Using the spin of an open shell in a 2-RDM bound: 5 electrons in 6 orbitals of MnO₃ with its Mn–O2, Mn–O3 and Mn–O4 bonds stretched to 1.85 Å

MnO₃, trigonal planar at the metal, with its Mn–O2, Mn–O3 and Mn–O4 bonds stretched from 1.61 to 1.85 Å. We keep 5 electrons in 6 localized ROHF/def2-SVP orbitals of the doublet, and freeze the other 44. Filled in the mean field: 1 = d(Mn), 2 = p(O2) + p(O4). Half filled: 3 = p(O3). Empty: 4 = p(O2) − p(O4), 5 = outer π(O2–Mn–O4), 6 = outer σ(O2–Mn–O4). Outer orbitals lie beyond the valence shells.

H = Σ h_pq E_pq + ½ Σ (pq|rs)(E_pq E_rs − δ_qr E_ps), where E_pq = a_p†a_q + b_p†b_q, and a and b annihilate up and down electrons. Our bounds are for this finite model, defined by these rounded integrals, with h_pq = h_qp, (pq|rs) = (qp|rs) = (rs|pq) and all others zero. Repulsion integrals under 5 were replaced by their mean field. All energies are in millihartree.
h11 = −2375, h22 = −1517, h33 = −1532, h44 = −1510, h55 = −1132, h66 = −648, h14 = 155, h16 = 185, h23 = −17, h25 = 21, h35 = −36, h45 = 1, h46 = −112, h56 = −3
(11|11) = 816, (11|22) = 296, (11|33) = 272, (11|44) = 317, (11|55) = 341, (11|66) = 444, (22|22) = 400, (22|33) = 174, (22|44) = 431, (22|55) = 318, (22|66) = 335, (33|33) = 782, (33|44) = 171, (33|55) = 216, (33|66) = 214, (44|44) = 474, (44|55) = 332, (44|66) = 352, (55|55) = 318, (55|66) = 322, (66|66) = 365
(12|12) = 17, (14|14) = 40, (15|15) = 8, (16|16) = 68, (24|24) = 251, (25|25) = 62, (26|26) = 36, (35|35) = 7, (45|45) = 83, (46|46) = 47, (56|56) = 71
(11|14) = −129, (11|16) = −153, (11|25) = 23, (11|35) = 9, (11|46) = 42, (22|14) = 29, (22|16) = −10, (22|23) = −18, (22|25) = −80, (22|35) = 14, (22|46) = −59, (33|14) = −25, (33|16) = −12, (33|23) = 34, (33|25) = 14, (33|35) = −55, (33|46) = 5, (44|14) = 32, (44|16) = −23, (44|23) = −21, (44|25) = −104, (44|35) = 16, (44|46) = −77, (55|16) = −13, (55|23) = −7, (55|25) = −24, (55|35) = 10, (55|46) = −30, (66|14) = −24, (66|16) = −40, (66|23) = −8, (66|25) = −24, (66|35) = 11, (66|46) = −16
(12|24) = 60, (12|34) = −5, (12|45) = −30, (12|56) = 32, (14|16) = 37, (14|25) = −26, (14|46) = −26, (15|24) = −13, (15|26) = 11, (15|45) = 10, (16|25) = 6, (16|46) = −9, (23|25) = 9, (23|46) = 6, (24|26) = −41, (24|34) = −22, (24|36) = 7, (24|45) = −136, (24|56) = 115, (25|46) = 47, (26|45) = 38, (26|56) = −11, (34|45) = 12, (34|56) = −10, (36|45) = −5, (45|56) = −62

How cheaply can we narrow the window on the energy E of the lowest doublet, and how much comes from its spin alone? The variational 2-RDM (two-electron reduced density matrix) lower bound, or bootstrap, is a semidefinite program. Its unknowns are the one- and two-body moments (expectation values), and it minimizes ⟨H⟩ under conditions that the true state meets. The moments that it finds, the minimizer, need not be those of any state. They can be taken real, and averaged over spin rotations. For an open shell, averaging over rotations makes the program smaller but the bound weaker. We start with the sum rules ⟨N⟩ = 5, ⟨E_pq N⟩ = 5⟨E_pq⟩ and ⟨S²⟩ = ¾, and with ⟨O†O⟩ ≥ 0 for every O that removes two electrons (the P condition), adds two (Q) or moves one (G). Our plan from the start is to take the state with Sz = S in place of the average over rotations. In the first step we compare that with some cheap conditions, and then we set a target for the gap. At each later step we try further conditions, going on to larger ones, up to a limit, if none gains much. We shortlist them by their results, and from that list keep the cheapest that meets the target, or else the cheapest that gains at least two thirds as much as the best.

For orbital 1, say, α1 = a1†a1, β1 = b1†b1, α1′ = 1 − α1, n1 = E11, m1 = 2 − n1, q1 = n1 − 1, S1 is its spin, and s1 projects on single occupation. A configuration lists the number of electrons in each orbital. The upper bound comes from a trial state, here the lowest doublet eigenvector, at −6300.482. Its main configurations, with their weights rounded down, are 211100 93.2%, 201110 3.3%, 220100 1.5%, 111200 1.0%, 202100 0.38%, 211001 0.21%. Numbers are computed in floating point unless they are called proved. Proved bounds are rounded outwards. Unproved energies and gains can be off by 1 in their last digit, as we round them so that they add up. Working uses the printed numbers, an expectation value given without working uses the unrounded moments, and a 0 may be a small number rounded.

Step 1. P, Q and G give −6302.865, which leaves a gap of 2.383. We show a few of the moments, rounded, in units of 10⁻⁵. We mostly pick ones that differ a lot from the trial state's, or that a test below depends on.
moment | meaning | trial state | minimizer
s2 | orbital 2 singly occupied | 94584 | 92401
m1n6 | holes in d(Mn) times electrons in outer σ(O2–Mn–O4) | 234 | 357
q4n6 | excess electrons in orbital 4 times electrons in outer σ(O2–Mn–O4) | −222 | −319
S2·S3 | spin correlation of orbital 2 and p(O3) | −47227 | −68241
S3·S4 | spin correlation of p(O3) and orbital 4 | −48330 | −24759
E32 | an electron from orbital 2 to p(O3) | 7943 | 8723
E42² | a pair from orbital 2 to orbital 4 | −74 | −1690
Against the trial state, the minimizer changes the terms of H that move no electrons by +5.99. Among the others, it saves most on moving a pair from orbital 2 to orbital 4 (−4.06), then an electron from orbital 2 to p(O3) (−2.55).

In this step we search separately for inequalities that involve the total spin, and reserve up to two numbered tests for them, even if other kinds of test promise more. To find the other numbered tests, we scan thousands of simple inequalities and equations at the minimizer, and pick a few that it breaks, favouring short ones with a large estimated gain. For contrast, we sometimes add one that it meets.

(1) Let T = S4 + S6, the spin of orbital 4 and outer σ(O2–Mn–O4), and R = S − T. They must couple to spin ½, so T·S = ½(S² + T² − R²) is 0 if T² = 0, and otherwise has these ranges: T² = ¾, −¼ to ¾; T² = 2, −½ to 1. So T² − T·S ≥ 0.
⟨T·R⟩ = ⟨S1·S4 + S2·S4 + S3·S4 + S4·S5 + S1·S6 + S2·S6 + S3·S6 + S5·S6⟩ = −30 + 23054 + (−24759) + 792 + (−10) + 78 + (−24) + (−1) = −900
With T·S = T² + T·R, ⟨T² − T·S⟩ = ⟨−T·R⟩ = 900, so it holds. The trial state gives 24257.

(2) X = α4 + α6 − α1′ takes integer values, so X(X − 1) ≥ 0.
⟨½X(X − 1)⟩ = ⟨α1′ − α1′α4 − α1′α6 + α4α6⟩ = 610 − 565 − 93 + 15 = −33, which is impossible. The trial state gives 8.9. Mixing in 33/41.9 ≈ 79% of the trial state would repair it, so alone it can close at most that much of the gap.

Erdahl's T1 condition is ⟨O†O + OO†⟩ ≥ 0 for any sum O of products of three annihilators. The three-body terms cancel. T2 is like T1, but for products of a creator followed by two annihilators. T2′ extends T2 by letting each of its two squares add its own single annihilators, on any of the same orbitals, to O. Braces limit O to some orbitals. Three sets in braces give the orbitals for each of O's three factors. Doublet or quartet limits O to that spin. We can ask that a few orbitals have a positive reduced density matrix, with only the electron numbers and spins that the other orbitals can complete. Its higher moments are new unknowns, shared with any other condition on those orbitals.
A condition's cost is its number of Lagrange multipliers: one for an equation or inequality, and r(r + 1)/2 for each spin block with r rows, which makes 2034 for P, Q and G. Its least eigenvalue is that of its matrix at the current minimizer, in the moments' units, with a row for each distinct product of operators. Its gain is the rise in the bound when we add it and solve again. A density matrix has a row for each allowed state. Higher moments are chosen to make the least eigenvalue as large as possible, even where kept conditions share them.
Instead of averaging over rotations, we can take the member |ψ⟩ of the multiplet with Sz = S. Its up and down moments are then separate unknowns, the sum rules say that N↑ − 3, N↓ − 2 and S₊ = Σ a_p†b_p annihilate it, and each block has one change in Sz instead of one spin.
To search for good orbitals for a type of condition, we estimate the gains of many choices, solve with up to three of the most promising, and list the best. Other candidates may just take the orbitals of a numbered test. In all we solve with 11 conditions, and list 7.
condition | cost | least eigenvalue | gain
(2) alone | 1 | – | 0.021
(2) for every choice of orbitals | 20 | – | 0.021
quartet T1 | 210 | −74 | 0.131
density matrices of {1,4,6}, {2,3,4}, {2,3,5} and {3,5,6} | 416 | −768 | 1.159
quartet T2 on {2,3,4}†{1,3,4,5}{2,3,4,5} | 465 | −6034 | 0.912
T2′ on {2,3,4} | 606 | −10690 | 0.782
P, Q and G for Sz = S | 5772 | – | 1.678
Taking Sz = S gains most in this table, but we put a low cap on the others' cost. Adding all of T1 instead would gain 1.855 at a cost of 2695. As planned, we take Sz = S from now on, and the gap falls to 0.705. We set a target of 0.1.

Step 2. The unit is now 10⁻⁴.
moment | meaning | trial state | minimizer
s4 | orbital 4 singly occupied | 9859 | 9815
m1n6 | holes in d(Mn) times electrons in outer σ(O2–Mn–O4) | 23 | 31
α3 − β3 | spin density of p(O3) | −3266 | −3190
α4 − β4 | spin density of orbital 4 | 6634 | 6593
E42² | a pair from orbital 2 to orbital 4 | −7 | −63

The negative eigenvalues of the whole T1 matrix, over spin orbitals, add up to −155 in those units, with most weight on products of the orbitals 146 (10%), 126 (8%), 234 (8%) and 136 (7%). Those of T2 add up to −669, led by 2†16 (3%), 3†24 (3%), 4†16 (3%) and 1†12 (3%).

(3) This tests the amplitude for moving an electron from orbital 4 to outer σ(O2–Mn–O4) with the T1 operators u = a1a3a6, v = a1a3a4 and w = a1a4a5, writing (u,v) for ⟨u†v + vu†⟩.
(u,u) = ⟨α1α3α6 + α1′α3′α6′⟩ = ⟨α1′ − α1′α3 − α1′α6 + α3α6⟩ = 25 − 23 − 9 + 9 = 2
(v,v) = ⟨α1α3α4 + α1′α3′α4′⟩ = ⟨α1′ − α1′α3 − α1′α4 + α3α4⟩ = 25 − 23 − 18 + 1691 = 1675
(w,w) = ⟨α1α4α5 + α1′α4′α5′⟩ = ⟨α1′ − α1′α4 − α1′α5 + α4α5⟩ = 25 − 18 − 8 + 230 = 229
(u,v) = ⟨−a6†a4α1′ + a6†a4α3⟩ = −0 + 87 = 87
(u,w) = ⟨a3†a6†a5a4⟩ = −19
(v,w) = ⟨a5†a3α1′ − a5†a3α4⟩ = 2 − 38 = −36
For O = 19u − v + w, (O,O) = 361(2) + 1675 + 229 − 38(87) + 38(−19) − 2(−36) = −1330, which is impossible. The trial state gives 282. So alone it can close at most 1330/1612 ≈ 83% of the gap.

(4) In a doublet, the spins of d(Mn) and p(O3) are correlated equally along every axis, since 3 S1z S3z − S1·S3 has spin 2, which can't couple ½ to ½.
⟨3 S1z S3z − S1·S3⟩ = ⟨−½ α1′α3 + ½ β1′α3 + ½ α1′β3 + a1†b3†b1a3 − ½ β1′β3⟩ = −½(23) + ½(26) + ½(1) + 30 − ½(72) = −4, which is impossible.

(5) This tests the amplitude for moving an electron from orbital 4 to outer σ(O2–Mn–O4) with the T2 operators u = b3†a1a6, v = b1†a1a2 and w = b3†a1a4.
(u,u) = ⟨α1β3′α6 + α1′β3α6′⟩ = ⟨α6 + α1′β3 − α1′α6 − β3α6⟩ = 28 + 1 − 9 − 19 = 1
(v,v) = ⟨α1β1′α2 + α1′β1α2′⟩ = ⟨α1′ − α1′β1′ − α1′α2 + β1′α2⟩ = 25 − 8 − 16 + 68 = 69
(w,w) = ⟨α1β3′α4 + α1′β3α4′⟩ = ⟨α4 + α1′β3 − α1′α4 − β3α4⟩ = 8330 + 1 − 18 − 6513 = 1800
(u,v) = ⟨−a6†b1†b3a2⟩ = −7
(u,w) = ⟨a6†a4 − a6†a4α1′ − a6†a4β3⟩ = 394 − 0 − 309 = 85
(v,w) = ⟨−a2†b3†b1a4⟩ = 0
For O = 20u + 2v − w, (O,O) = 400(1) + 4(69) + 1800 + 80(−7) − 40(85) − 4(0) = −1484, which is impossible. The trial state gives 321. So alone it can close at most 1484/1805 ≈ 82% of the gap.

Spin-resolved P, Q and G count only the part of O|ψ⟩ whose spin equals its Sz = M ≥ 0. With O′ = [S₊, O] and O″ = [S₊, O′], its squared norm is ⟨O†O⟩ − ⟨O′†O′⟩/(2M + 2) + ⟨O″†O″⟩/(2(2M + 2)(2M + 3)). The quadrupole sum rules say that all two-body operators of spin 2 have zero expectation in a doublet.
We solve with 21 conditions, and list 12. From a long list like this one we also drop some at random, but never the best of all.
condition | cost | least eigenvalue | gain
(3) alone | 1 | – | 0.018
(5) alone | 1 | – | 0.020
(3) with any coefficients | 6 | −4.0 | 0.018
quadrupole sum rules | 120 | – | 0.085
T2 on {1,3}†{1}{2,4,6} | 384 | −3.8 | 0.020
T2 on {1,4,6}†{3}{2,3,5} | 504 | −6.0 | 0.080
T2′ on {1,4,6}†{3}{2,3} | 518 | −5.4 | 0.054
T1 on {1,3,4,6} | 620 | −3.2 | 0.021
spin-resolved P | 786 | −1.6 | 0.014
spin-resolved Q | 786 | −7.3 | 0.018
density matrices of {1,4,6}, {2,3,4}, {2,3,5} and {3,5,6} | 872 | – | 0.173
spin-resolved G | 3294 | −50 | 0.101
We keep the density matrices of {1,4,6}, {2,3,4}, {2,3,5} and {3,5,6}, and the gap falls to 0.532.

Step 3. The unit is now 10⁻⁵.
moment | meaning | trial state | minimizer
q2 | excess electrons in orbital 2 | −2224 | −2086
q2q4 | excess electrons in orbital 2 times excess electrons in orbital 4 | −74 | −416
α3 − β3 | spin density of p(O3) | −32661 | −32147
α4 − β4 | spin density of orbital 4 | 66336 | 66086
E42² | a pair from orbital 2 to orbital 4 | −74 | −447

The negative eigenvalues of T1 add up to −1109, led by 146 (12%), 234 (8%), 136 (7%) and 126 (7%). Those of T2 add up to −4726, led by 2†16 (4%), 3†16 (3%), 1†12 (3%) and 3†24 (3%).

(6) This tests the amplitude for moving an electron from orbital 4 to outer σ(O2–Mn–O4) with the T1 operators u = a2a3a5, v = a1a3a6 and w = a1a3a4.
(u,u) = ⟨α2α3α5 + α2′α3′α5′⟩ = ⟨1 − α2 − α3 − α5 + α2α3 + α2α5 + α3α5⟩ = 0
(v,v) = ⟨α1α3α6 + α1′α3′α6′⟩ = ⟨α1′ − α1′α3 − α1′α6 + α3α6⟩ = 45
(w,w) = ⟨α1α3α4 + α1′α3′α4′⟩ = ⟨α1′ − α1′α3 − α1′α4 + α3α4⟩ = 16696
(u,v) = ⟨a2†a5†a6a1⟩ = 8
(u,w) = ⟨a2†a5†a4a1⟩ = 436
(v,w) = ⟨−a6†a4α1′ + a6†a4α3⟩ = 852
For O = 19u + 12v − w, (O,O) = 361(0) + 144(45) + 16696 + 456(8) − 38(436) − 24(852) = −10192, which is impossible. The trial state gives 1300.

We solve with 20 conditions, and list 12.
condition | cost | least eigenvalue | gain
(6) alone | 1 | – | 0.015
quadrupole sum rules | 120 | – | 0.048
T1 on {3}{1,2}{4,5,6} | 384 | −20 | 0.016
spin-resolved P | 786 | −40 | 0.012
spin-resolved Q | 786 | −54 | 0.005
density matrices of {1,2,4}, {1,3,4}, {2,4,6} and {3,4,6} | 872 | – | 0.065
T2 on {1,4,6}†{3,5}{2,3,5} | 1212 | −36 | 0.027
T2′ on {1,4,5,6}†{3}{2,3,6} | 1712 | −27 | 0.030
T1 on {1,2,4,5,6} | 2660 | −25 | 0.091
spin-resolved G | 3294 | −349 | 0.077
T2′ on {1,4,6}†{3,6}{1,3,4,6} | 3780 | −15 | 0.011
T1 on {3,5}{1,2,5,6}{1,2,3,4,6} | 4304 | −45 | 0.137
We keep T1 on {3,5}{1,2,5,6}{1,2,3,4,6}, and the gap falls to 0.395.

Step 4.
moment | meaning | trial state | minimizer
s4 | orbital 4 singly occupied | 98593 | 98425
q2q4 | excess electrons in orbital 2 times excess electrons in orbital 4 | −74 | −293
α3 − β3 | spin density of p(O3) | −32661 | −32318
α4 − β4 | spin density of orbital 4 | 66336 | 66186
E42² | a pair from orbital 2 to orbital 4 | −74 | −326
Against the trial state, the minimizer changes the terms of H that move no electrons by +0.68. Among the others, it saves most on moving a pair from orbital 2 to orbital 4 (−0.63), then two electrons from d(Mn) and orbital 4 to orbital 2 and outer π(O2–Mn–O4) (−0.41), then two electrons from d(Mn) and orbital 2 to orbital 4 and outer π(O2–Mn–O4) (−0.28).

The negative eigenvalues of T1 add up to −418, led by 146 (10%), 115 (10%), 246 (7%) and 224 (7%). Those of T2 add up to −2223, led by 6†15 (4%), 2†16 (3%), 5†16 (3%) and 6†46 (3%).

(7) In a doublet, the spins of outer π(O2–Mn–O4) and outer σ(O2–Mn–O4) are correlated equally along every axis, since 3 S5z S6z − S5·S6 has spin 2, which can't couple ½ to ½.
⟨3 S5z S6z − S5·S6⟩ = ⟨½ α5α6 − ½ β5α6 − ½ α5β6 + a5†b6†b5a6 + ½ β5β6⟩ = ½(27) − ½(15) − ½(21) + (−4) + ½(5) = −6, which is impossible.

We solve with 14 conditions, and list 11.
condition | cost | least eigenvalue | gain
quadrupole sum rules | 120 | – | 0.020
density matrix of {1,2,4} | 218 | – | 0.021
spin-resolved P | 786 | −32 | 0.010
spin-resolved Q | 786 | −28 | 0.001
density matrices of {1,2,3}, {1,2,4}, {1,2,5} and {1,2,6} | 872 | – | 0.042
T2 on {1,2,3} | 1422 | 4.6 | 0.000
T1 on {1,2,4,5,6} | 2660 | −18 | 0.026
spin-resolved G | 3294 | −101 | 0.039
T2 on {4,6}†{2,3,5}{1,2,3,6} | 3764 | −6.9 | 0.001
all of T1 | 8610 | −37 | 0.210
T2 on {1,2,3,4,5,6}†{1,4}{4,5,6} | 10242 | −18 | 0.017
We keep all of T1, and the gap falls to 0.185.

Step 5. The unit is now 10⁻⁶.
moment | meaning | trial state | minimizer
s4 | orbital 4 singly occupied | 985926 | 985233
q2q4 | excess electrons in orbital 2 times excess electrons in orbital 4 | −736 | −1544
α2 − β2 | spin density of orbital 2 | 630790 | 629825
α3 − β3 | spin density of p(O3) | −326614 | −324910
E42² | a pair from orbital 2 to orbital 4 | −739 | −1680

The negative eigenvalues of T2 add up to −5019, led by 5†16 (8%), 1†14 (5%), 4†16 (4%) and 6†46 (4%).

(8) In a doublet, the spins of orbital 2 and outer π(O2–Mn–O4) are correlated equally along every axis, since 3 S2z S5z − S2·S5 has spin 2, which can't couple ½ to ½.
⟨3 S2z S5z − S2·S5⟩ = ⟨½ α2α5 − ½ β2α5 − ½ α2β5 + a2†b5†b2a5 + ½ β2β5⟩ = ½(207) − ½(490) − ½(91) + 138 + ½(30) = −34, which is impossible.

We solve with 14 conditions, and list 12.
condition | cost | least eigenvalue | gain
quadrupole sum rules | 120 | – | 0.013
spin-resolved Q | 786 | −217 | 0.000
spin-resolved P | 786 | −156 | 0.003
density matrices of {1,2,3}, {1,2,4}, {1,2,5} and {1,2,6} | 872 | – | 0.016
T2 on {5,6}†{1,6}{1,2,4,5,6} | 2372 | −31 | 0.003
T2′ on {1,3,5,6}†{1,6}{4,6} | 2706 | −8.0 | 0.000
spin-resolved G | 3294 | −397 | 0.009
T2 on {1,4,5,6} | 8432 | −40 | 0.006
T2 on {1,3,4,5,6}†{1,6}{1,2,3,4,5} | 21810 | −113 | 0.033
T2 on {3,4,5,6}†{1,4,6}{1,2,3,5,6} | 25608 | −138 | 0.039
T2′ on {1,3,4,5,6}†{1,3,4,6}{1,2,3,4,5,6} | 63776 | −267 | 0.120
T2 on {1,3,4,5,6}†{1,3,4,5,6}{2,3,4,5,6} | 65970 | −145 | 0.076
We keep T2′ on {1,3,4,5,6}†{1,3,4,6}{1,2,3,4,5,6}, and the gap falls to 0.065.

That meets the target. All three spin-resolved conditions and the quadrupole sum rules, in place of our additions, would leave 0.489. Leaving out each addition in turn would lose 0.003, 0.000, 0.052 and 0.120. So T1 on {3,5}{1,2,5,6}{1,2,3,4,6}, the costliest that the target can spare, could now be dropped, which would save 4304 and leave a gap of 0.065. For comparison, P, Q and G for Sz = S would leave 0.209 with all of T1 at a cost of 8610, or 0.009 with all of T2′ at a cost of 109632.

For the conditions that we kept, the Lagrange multipliers write H as a constant plus terms with nonnegative expectation values (a sum-of-squares certificate, too long to print). Rounding them and the trial state, checking in exact arithmetic and rounding the result outwards proves −6300.548 ≤ E ≤ −6300.482.
Evaluating the certificate in the trial state shows where the remaining gap is, rounded so as to add up: 0.010 in P, 0.003 in G, 0.006 in the density matrices of {1,4,6}, {2,3,4}, {2,3,5} and {3,5,6}, 0.016 in all of T1 and 0.030 in T2′ on {1,3,4,5,6}†{1,3,4,6}{1,2,3,4,5,6}. The other conditions have under 0.001 each.